The magnetization curve of the spin-½ Heisenberg cross-coupled ladder

Each cell n ∈ ℤ has spins aₙ and bₙ of length ½ (ħ = 1), and

H = H₀ − h Sᶻ_total, with H₀ = Σₙ [aₙ·aₙ₊₁ + bₙ·bₙ₊₁ + aₙ·bₙ + aₙ·bₙ₊₁ + bₙ·aₙ₊₁].

Bound M, the ground state's Sᶻ per cell, for h ≥ 0.

Bounds on energies, M and h are rounded outwards (lower ones down, upper ones up). Widths come from the printed bounds.

Let e(h) be the ground-state energy per cell. At h = 0.8, the translates of

K = 0.55 a₁·a₂ + 0.45 a₂·a₃ + b₁·b₂ + 0.85 a₁·b₁ + 0.15 a₂·b₂ + a₁·b₂ + 0.4 b₁·a₂ + 0.6 b₂·a₃ − 0.3 aᶻ₁ − 0.4 aᶻ₂ − 0.1 aᶻ₃ − 0.2 bᶻ₁ − 0.6 bᶻ₂

add up to H. The lowest sectors of K begin at −0.350 for total Sᶻ = −3/2 (5 states), −1.493 for −½ (10), −1.4955 for ½ (10) and −0.997 for 3/2 (5). So e(0.8) ≥ −1.496.

Below, L ≤ e comes in the same way from clusters of up to nine spins, with the best added operator that cancels between translates. These are separate certificates, which are not printed, and L(0.8) = −1.219 improves on the bound from K. A matrix-product state with ⟨H₀⟩ ≤ ε and magnetization m (both rounded safely) gives e ≤ U = ε − hm, rounded up. Reversing all spins shows that M ≥ 0 for h > 0. A ground state at h is a trial state at h′, so (h′ − h)M ≤ U(h) − L(h′), and the best h′ on each side gives the last column. A cluster certificate proves M = 1 for h > 4.001.

h | ε | m | U | L | proved M
0 | −1.1514 | 0 | −1.1514 | −1.197 | within ±0.085
0.4 | −1.1514 | 0 | −1.1514 | −1.199 | 0 to 0.17
0.8 | −1.088 | 0.111 | −1.1768 | −1.219 | 0 to 0.25
1.2 | −1.0018 | 0.1972 | −1.2384 | −1.288 | 0.04 to 0.35
1.6 | −0.8769 | 0.2864 | −1.3351 | −1.376 | 0.14 to 0.43
2 | −0.7064 | 0.3809 | −1.4682 | −1.512 | 0.23 to 0.52
2.4 | −0.4845 | 0.4817 | −1.6405 | −1.676 | 0.33 to 0.63
2.8 | −0.2136 | 0.5859 | −1.8541 | −1.894 | 0.44 to 0.71
3.2 | 0.0915 | 0.6877 | −2.1091 | −2.138 | 0.54 to 0.81
3.6 | 0.4457 | 0.7917 | −2.4044 | −2.44 | 0.66 to 0.87
4 | 1.25001 | 1 | −2.74999 | −2.75001 | 0.77 to 1
4.4 | 1.25 | 1 | −3.15 | −3.15 | 1

The trial states stay at m ≈ 0 from h = 0 to 0.4, but with U − L up to 0.0476 there, M is held only loosely. The trial state at h = 0 has, averaged over n, ⟨aₙ·aₙ₊₁⟩ = −0.350, ⟨bₙ·bₙ₊₁⟩ = −0.350, ⟨aₙ·bₙ⟩ = 0.250, ⟨aₙ·bₙ₊₁⟩ = −0.350 and ⟨bₙ·aₙ₊₁⟩ = −0.350.

At h = 0.4, the rows 0 and 0.8 give (−1.197 + 1.1514)/0.4 ≤ M ≤ (−1.1514 + 1.219)/0.4. That interval depends on the cluster (a run of sites in the order a₁, b₁, a₂, …) as follows. The row a₁…a₃ beats the −1.496 of K on the same cluster, because K has only simple weights and no other added operator.

best of up to three clusters of each length, by the sum of both L | L(0) | L(0.8) | M(0.4) | width, as a part of saturation | time
a₁…b₂ | −1.75001 | −1.75001 | 0 to 1 | 100% | 0.08 s
a₁…a₃ | −1.444 | −1.483 | 0 to 0.83 | 83% | 0.1 s
a₁…b₃ | −1.25001 | −1.286 | 0 to 0.34 | 34% | 0.1 s
a₁…a₄ | −1.25001 | −1.259 | 0 to 0.27 | 27% | 0.3 s
a₁…b₄ | −1.25001 | −1.25001 | 0 to 0.25 | 25% | 0.5 s
first table (up to 9 spins) | −1.197 | −1.219 | 0 to 0.17 | 17% | 6 s

The rounded table can't prove an exactly flat plateau, but it limits how wide one can be. A state of magnetization M has ⟨H₀⟩ ≥ L + hM for every row of the first table. To be a ground state it must lie at or below every trial energy, which is possible only between the fields listed here for chosen values of M.

M | ⟨H₀⟩ ≥ | lowest h | highest h
0 | −1.197 | 0 | (−1.088 + 1.197)/0.111 ≤ 0.99
1/2 | −0.476 | (−0.476 + 0.7064)/(0.5 − 0.3809) ≥ 1.93 | (0.0915 + 0.476)/(0.6877 − 0.5) ≤ 3.03